Weighted clusters for a compass-type model on the Shastry–Sutherland lattice, K = (−0.5, −0.2, −1)

Spins 1/2 with Pauli matrices σ = (X, Y, Z) sit on the infinite Shastry–Sutherland lattice (a square lattice with orthogonal diagonal dimers, equivalent to the tiling 3².4.3.4). Its 2D cell has four sites (A1 to A4), and A2(−1,0) is A2 shifted by (−1,0) cells. Each cell's ten bonds form three symmetry classes:
class 1, K₁ = −0.5: x-bonds A1–A2, A1–A2(−1,0); z-bonds A3–A4, A3–A4(−1,0) (making chains)
class 2, K₂ = −0.2: y-bonds A1–A3, A1–A3(0,1), A2–A4, A2–A4(0,1) (making chains)
class 3, K₃ = −1: y-bonds A1–A4(−1,1), A2–A3 (making dimers)
H = Σ K σᵞᵢσᵞⱼ counts each bond once. Here γ is the bond's own axis. Bound the ground-state energy per site, e.

Bounds are rounded outwards (lower ones down, upper ones up). Unless stated otherwise, gaps and percentages come from the printed numbers.

Let k₁, k₂, k₃ be the means of ⟨σᵞσᵞ⟩ over each class. Then e = −0.5 k₁ − 0.2 k₂ − 0.5 k₃. A symmetry that permutes the bonds' axes permutes X, Y and Z with them, by a rotation that includes time reversal if the permutation is odd. A site's half of its bonds splits by axis into anticommuting sums, with norms (0.5, 0.7) at A1. Their squares add, so e ≥ −√(0.5² + 0.7²) ≥ −0.8603.

Any state bounds e from above. These repeat a unit along the given cell vectors, perhaps with commuting or disjoint gates on top, so that interval arithmetic can evaluate them on the infinite lattice.
optimized unit | repeated by | e ≤
four unentangled spins | (1,0) (0,1) | −0.7 + 10⁻⁶
four spins with 10 commuting gates exp(−iθSᶻSᶻ), one a bond, in local axes | (1,0) (0,1) | −0.7439
one 16-site cluster | (2,1) (0,2) | −0.7284
one 16-site cluster joined by four 4-site gates | (2,0) (0,2) | −0.7457

For Anderson's cluster bound, spread one cell's total couplings, −2 for k₁, −0.8 for k₂ and −2 for k₃, over the matching terms in a cluster, to make an operator W. Averaged over its symmetry copies, ⟨W⟩ = 4e in the ground state, so e ≥ λ/4 for its lowest eigenvalue λ. The weights can be tuned, and other terms added with weights that cancel over equivalent places, since neither changes that average. These are five of 46 clusters tried with tuned weights, each the best trade-off of bound and simplicity in its size range, except III, picked as a weaker contrast:
I, A1 with three of its five neighbours and one further site: A1, A4(−1,1), A3(0,1), A2, A4(0,1)
II, a triangle with four of its eight neighbours: A1, A2, A3, A4, A2(−1,0), A4(−1,0), A4(−1,1)
III, a square with four of its eight neighbours: A1, A2, A4(0,1), A3(0,1), A1(1,0), A4(−1,1), A3, A2(0,1)
IV, A1 with its five neighbours and three further sites: A1, A4(−1,1), A2(−1,0), A3(0,1), A2, A3, A4(−1,0), A4, A3(−1,0)
V, A1 with its five neighbours and five further sites: A1, A4(−1,1), A2(−1,0), A3(0,1), A2, A3, A4(0,1), A4(−1,0), A4, A3(−1,0), A1(1,0)

The table has certified lower bounds on e, with the number of free weights in brackets. The gap is from a row's best bound to the best trial state's energy, relative to that energy's magnitude, 0.7457.
cluster | sites | bonds by class | equal weights | tuned weights | added pair terms | added four-site terms | gap | seconds
I | 5 | 3+2+1 | −0.8223 | −0.8043 (3) | −0.7927 (12) | −0.7926 (20) | 6.3% | 0.1
II | 7 | 4+4+2 | −0.7893 | −0.7767 (7) | −0.7624 (31) | not run | 2.2% | 0.4
III | 8 | 4+4+4 | −0.7948 | −0.7831 (3) | −0.7673 (16) | not run | 2.9% | 0.2
IV | 9 | 6+5+3 | −0.7828 | −0.7673 (11) | −0.7526 (68) | not run | 0.93% | 10
V | 11 | 8+6+4 | −0.7762 | −0.7588 (15) | −0.7507 (114) | not run | 0.67% | 40
On V, tuned weights close 57% of the gap from −0.7762 and added pair terms 27%. The 7 sites of II beat the 8 of III by 0.0049.

Number the sites of V from 1 to 11. Each row's terms share its weight evenly.
for | terms | equal weight | mean in a ground state of that W | tuned weight
k₁ | 1–3 | −0.25 | 0.232 | −0.25
k₁ | 1–5 | −0.25 | 0.234 | −0.54
k₁ | 2–4 | −0.25 | 0.377 | −0.13
k₁ | 4–7 | −0.25 | 0.356 | −0.09
k₁ | 5–11 | −0.25 | 0.267 | −0.35
k₁ | 6–8 | −0.25 | 0.431 | −0.33
k₁ | 6–9 | −0.25 | 0.445 | −0.27
k₁ | 8–10 | −0.25 | 0.418 | −0.04
k₂ | 1–4 | −2/15 | 0.822 | −0.09
k₂ | 1–6 | −2/15 | 0.773 | −0.26
k₂ | 2–3 | −2/15 | 0.900 | 0
k₂ | 3–8 | −2/15 | 0.781 | −0.19
k₂ | 5–7 | −2/15 | 0.873 | −0.16
k₂ | 5–9 | −2/15 | 0.821 | −0.1
k₃ | 1–2 | −0.5 | 0.890 | −0.58
k₃ | 3–10 | −0.5 | 0.892 | 0
k₃ | 5–6 | −0.5 | 0.814 | −1.3
k₃ | 7–11 | −0.5 | 0.908 | −0.12
Equal weights let k₁ be 0.232 on 1–3 but 0.445 on the equivalent 6–9. Tuning gives these two terms the weights −0.25 and −0.27, and both means become 0.289 in a mixture of the tuned W's lowest states. With these rounded weights, interval Cholesky factorization proves W ≥ −3.0350, so e ≥ −0.7588.

That optimum still tells apart operators that the lattice makes equivalent. Added terms equalize the sets (a), (b) and (c) in turn, each the best of up to four tried, using 15 of the 99 further free weights.
set | added terms | mean just before its turn | weight
(a) | Y₁Y₃ | 0.862 | −0.294
(a) | Y₁Y₅ | 0.890 | 0.066
(a) | Y₂Y₄ | 0.950 | 0.195
(a) | Y₄Y₇ | 0.925 | −0.002
(a) | Y₅Y₁₁ | 0.896 | 0.033
(a) | Y₆Y₈ | 0.825 | −0.097
(a) | Y₆Y₉ | 0.899 | 0.089
(a) | Y₈Y₁₀ | 0.898 | 0.01
(b) | X₁X₁₁ | 0.162 | 0.063
(b) | Z₂Z₇ | 0.177 | −0.12
(b) | X₃X₅ | 0.162 | 0.031
(b) | Z₆Z₁₀ | 0.122 | −0.13
(b) | Z₈Z₉ | 0.250 | 0.156
(c) | Z₁Z₁₁ | −0.035 | 0.068
(c) | X₂X₇ | −0.066 | −0.108
(c) | Z₃Z₅ | −0.039 | 0.018
(c) | X₆X₁₀ | −0.043 | −0.069
(c) | X₈X₉ | −0.016 | 0.091
The 18 earlier weights are now −0.225, −0.676, −0.091, −0.019, −0.288, −0.3, −0.387, −0.014, −0.286, −0.464, 0.283, −0.014, −0.149, −0.17, −0.704, −0.032, −1.226, −0.038. With this rounding, W ≥ −3.0078, so e ≥ −0.7520, a gain of 0.0068. With unrounded weights, the three steps bring 71%, 18% and 11% of the gain. The table's −0.7507 comes from a separate certificate, with all 114 free weights tuned to seven decimals.

The best lower bound is the table's entry for V with added pair terms, whose certificate isn't printed. So −0.7507 ≤ e ≤ −0.7457, which is 0.0457 to 0.0507 below the unentangled state's −0.7. Diagonalizing 16 sites with periods (2,0) (0,2) gives an uncertified −0.7488.
uncertified mean | optimum of cluster V | best trial state | difference × coefficient in e
k₁ | 0.2435 | 0.1876 | 0.0280
k₂ | 0.8876 | 0.9309 | −0.0087
k₃ | 0.9028 | 0.9315 | −0.0144
The last column adds up to 0.0049, which differs from cluster V's gap of 0.0050 owing to rounding.

Retuning cluster V, without added terms, at other values of K₁ gives these bounds, beside its uncertified means:
K₁ | e ≥ | k₁ | k₂ | k₃
−1.1 | −1.1737 | 0.91 | 0.13 | 0.29
−0.9 | −0.9969 | 0.84 | 0.21 | 0.39
−0.7 | −0.8463 | 0.62 | 0.48 | 0.63
−0.3 | −0.7183 | 0.14 | 0.96 | 0.97
−0.1 | −0.7019 | 0.04 | 1.00 | 1.00
0.3 | −0.7183 | −0.13 | 0.96 | 0.97
Used as a trial state at another K₁, the original ground state has energy e + (k₁)(K₁ + 0.5), which can't be below that row's bound. Since e ≤ −0.7457, K₁ = −0.3 gives k₁ ≥ (−0.7183 + 0.7457)/0.2 ≥ 0.137 and K₁ = −0.7 gives k₁ ≤ (−0.8463 + 0.7457)/(−0.2) ≤ 0.503.